Zero-energy scattering off a soft barrier

(a) In three dimensions H = −∇² + V (ħ²/2m = 1), with V = 12 − 12r for r < 1 and V = 0 beyond. The regular zero-energy solution with ℓ = 0 has the radial part 1 − a/r outside. Enclose a.
(b) The regular zero-energy solution with ℓ = 1 has the radial part r(1 − a/r³) outside. The rest is as in (a).
(c) The regular zero-energy solution with ℓ = 2 has the radial part r²(1 − a/r⁵) outside. The rest is as in (a).

Bounds are rounded outwards (lower ones down, upper ones up). Gaps and percentages come from the rounded numbers as printed.

(a) Write that part as f. Then f + Kf = 1, where K takes each rⁿ in Vf to (n + 3 − rⁿ⁺²)/((n + 2)(n + 3)). K is positive for the product (f, g) = ∫Vfg r²dr, and a = (1, (1 + K)⁻¹1). The Born terms are mₖ = (1, Kᵏ1).

m₀ = (1, 1) = 4 − 3 = 1. As K ≥ 0, a ≤ 1.

K1 = 2 − 2r² + r³, so m₁ = (1, K1) = 8 − 6 − 24/5 + 6 − 12/7 = 52/35. Schwinger's a ≥ 2(1, g) − (g, (1 + K)g) with constant g gives a ≥ m₀²/(m₀ + m₁) = 1²/(87/35) = 35/87 > 0.402298.

m₂ = (K1, K1) = 16 − 12 − 96/5 + 24 − 12 + 20/3 − 6/5 = 34/15. The same step on m₀ − a = (1, K(1 + K)⁻¹1) gives a ≤ m₀ − m₁²/(m₁ + m₂) = 1 − (52/35)²/(394/105) = 2839/6895 < 0.411748.

K²1 = 16/5 − 4r² + 2r³ + 6r⁴/5 − 6r⁵/5 + 2r⁶/7, so m₃ = (K1, K²1) = 128/5 − 96/5 − 864/25 + 216/5 + 192/35 − 156/5 + 296/21 + 144/35 − 2256/385 + 72/35 − 24/91 = 37204/10725. With g spanned by 1 and K1, the matrix of 1 + K is M = [[87/35, 394/105], [394/105, 61514/10725]], and b = (m₀, m₁) gives a ≥ b·M⁻¹b = 35/87 + (−218/9135)²/(1392338/19594575) > 0.410313.

So 0.410313 ≤ a ≤ 0.411748, a gap of 0.35% of a itself. Numerically (uncertified) a ≈ 0.4103425. On the same scale the lower bounds 0.402298 and 0.410313 miss it by 2.0% and 0.0072%, and the upper bounds 1.000000 and 0.411748 by 144% and 0.34%. The partial sums of the Born series Σ(−1)ᵏmₖ are 1.00, −0.486, 1.78 and −1.69, and it diverges, since its terms have begun to grow.

(b) Write that part as rf. Then f + Kf = 1, where K takes each rⁿ in Vf to ((n + 5)/3 − rⁿ⁺²)/((n + 2)(n + 5)). K is positive for the product (f, g) = (1/3)∫Vfg r⁴dr, and a = (1, (1 + K)⁻¹1).

m₀ = (1, 1) = 4/5 − 2/3 = 2/15. As K ≥ 0, a ≤ 2/15 < 0.13334.

K1 = 2/3 − 6r²/5 + 2r³/3, so m₁ = (1, K1) = 8/15 − 4/9 − 24/35 + 14/15 − 8/27 = 38/945. Schwinger's a ≥ 2(1, g) − (g, (1 + K)g) with constant g gives a ≥ m₀²/(m₀ + m₁) = (2/15)²/(164/945) = 21/205 > 0.10243.

m₂ = (K1, K1) = 16/45 − 8/27 − 32/35 + 56/45 + 496/2025 − 152/125 + 368/495 − 4/27 = 10636/779625. The same step on m₀ − a = (1, K(1 + K)⁻¹1) gives a ≤ m₀ − m₁²/(m₁ + m₂) = 2/15 − (38/945)²/(5998/111375) < 0.10331.

So 0.10243 ≤ a ≤ 0.10331, a gap of 0.85% of a itself. Numerically (uncertified) a ≈ 0.103240. On the same scale the lower bound misses it by 0.78%, and the upper bounds 0.13334 and 0.10331 by 29% and 0.068%. The partial sums of the Born series Σ(−1)ᵏmₖ are 0.133, 0.0931 and 0.107.

(c) Write that part as r²f. Then f + Kf = 1, where K takes each rⁿ in Vf to ((n + 7)/5 − rⁿ⁺²)/((n + 2)(n + 7)). K is positive for the product (f, g) = (1/5)∫Vfg r⁶dr, and a = (1, (1 + K)⁻¹1).

m₀ = (1, 1) = 12/35 − 3/10 = 3/70. As K ≥ 0, a ≤ 3/70 < 0.0428572.

K1 = 2/5 − 6r²/7 + r³/2, so m₁ = (1, K1) = 24/175 − 3/25 − 8/35 + 57/175 − 6/55 = 2/385. Schwinger's a ≥ 2(1, g) − (g, (1 + K)g) with constant g gives a ≥ m₀²/(m₀ + m₁) = (3/70)²/(37/770) = 99/2590 > 0.0382239.

m₂ = (K1, K1) = 48/875 − 6/125 − 32/175 + 228/875 + 984/13475 − 78/245 + 93/455 − 3/70 = 1343/1751750. The same step on m₀ − a = (1, K(1 + K)⁻¹1) gives a ≤ m₀ − m₁²/(m₁ + m₂) = 3/70 − (2/385)²/(10443/1751750) < 0.0383305.

So 0.0382239 ≤ a ≤ 0.0383305, a gap of 0.28% of a itself. Numerically (uncertified) a ≈ 0.03832528. On the same scale the lower bound misses it by 0.26%, and the upper bounds 0.0428572 and 0.0383305 by 12% and 0.014%. The partial sums of the Born series Σ(−1)ᵏmₖ are 0.0429, 0.0377 and 0.0384.